Testing whether energies add for a three-term power-law potential in three dimensions

(a) A particle in three dimensions has H = −∇² + V with V = r⁴/4 + 2r² + 6/r² (ħ²/2m = 1). E₀ is its lowest energy with angular momentum ℓ = 2. Writing ψ = r²Yf(r), with Y a spherical harmonic, makes f a radial function in 7 dimensions, with ∇²f = f″ + 6f′/r and weight r⁶. Let e₁ and e₂ be the corresponding energies with V replaced by V₁ = r⁴/4 and by V₂ = 2r² + 6/r². Prove or refute the claim E₀ ≥ e₁ + e₂.
(b) As in (a), with V = 9r⁴ + 2r² + 6/r² and V₁ = 9r⁴.

Bounds are rounded outwards (lower ones down, upper ones up). Percentages and bounds on e₁ + e₂ come from the rounded numbers as printed.

(a) Adding the two Hamiltonians counts the kinetic energy twice, so the claim is not automatic. For real W(r), integrating ‖f′ + Wf‖² by parts gives H = A†A + U, with A = d/dr + W and U = V + div W − W², where div W = W′ + 6W/r (it is enough to treat f that vanish near r = 0). As A†A ≥ 0, H ≥ inf U, and a number lies under U if the difference can be written with no negative term.

For V₁. With W = ar, U = r⁴/4 − a²r² + 7a, and inf U is largest near a = 1.20. For W = 4r/3,
  div W = 28/3 and W² = 16r²/9
  U = r⁴/4 − 16r²/9 + 28/3
  U − 37/6 = r⁴/4 − 16r²/9 + 19/6 = (1/4)(r² − 32/9)² + 1/162 ≥ 0
so e₁ ≥ 37/6 > 6.16.

For V₂. With W = ar, U = (2 − a²)r² + 7a + 6/r², and inf U is largest near a = 1.16. For W = r,
  div W = 7 and W² = r²
  U = r² + 7 + 6/r²
  r²(U − 95/8) = r⁴ − 39r²/8 + 6 = (r² − 39/16)² + 15/256 ≥ 0
so e₂ ≥ 95/8 > 11.87.

For V. The state f = r e^(−ar²/2) has ⟨rⁿ⁺²⟩/⟨rⁿ⟩ = (n + 9)/(2a), and kinetic energy 39a/14. So ⟨H⟩ = 39a/14 + 99/(16a²) + 9/a + 12a/7, which has a minimum near a = 1.86, and a = 2 gives E₀ ≤ 39/7 + 99/64 + 9/2 + 24/7 = 963/64 < 15.05.

So E₀ ≤ 15.05 < 18.03 ≤ e₁ + e₂, and the claim is false. Numerically (uncertified) e₁ ≈ 6.830, e₂ ≈ 12.728 and E₀ ≈ 14.982, so the sum is off by 62% of the height above the bottom of the well (7.42).

(b) For V₁. With W = br² + a, U = (9 − b²)r⁴ − 2abr² + 8br − a² + 6a/r, and inf U is largest near a = 1.32 and b = 2.96. For W = 23r²/8 + 11/8,
  div W = 23r + 33/(4r) and W² = 529r⁴/64 + 253r²/32 + 121/64
  U = 47r⁴/64 − 253r²/32 + 23r − 121/64 + 33/(4r)
  r(U − 22) = 47r⁵/64 − 253r³/32 + 23r² − 1529r/64 + 33/4 = (r − 1)²[(r − 1)²(47r/64 + 1393/488) + (81/976)(r − 79/18)²] + (363/64)(r − 9/11)² ≥ 0
so e₁ ≥ 22.

For V₂. With W = ar, U = (2 − a²)r² + 7a + 6/r², and inf U is largest near a = 1.16. For W = 5r/4,
  div W = 35/4 and W² = 25r²/16
  U = 7r²/16 + 35/4 + 6/r²
  r²(U − 959/80) = 7r⁴/16 − 259r²/80 + 6 = (7/16)(r² − 37/10)² + 17/1600 ≥ 0
so e₂ ≥ 959/80 > 11.98.

For V. The state f = r e^(−ar²/2) has ⟨rⁿ⁺²⟩/⟨rⁿ⟩ = (n + 9)/(2a), and kinetic energy 39a/14. So ⟨H⟩ = 39a/14 + 891/(4a²) + 9/a + 12a/7, which has a minimum near a = 4.77, and a = 5 gives E₀ ≤ 195/14 + 891/100 + 9/5 + 60/7 = 3321/100 = 33.21.

So E₀ ≤ 33.21 < 33.98 ≤ e₁ + e₂, and the claim is false. Numerically (uncertified) e₁ ≈ 22.553, e₂ ≈ 12.728 and E₀ ≈ 32.981, so the sum is off by 12% of the height above the bottom of the well (18.6).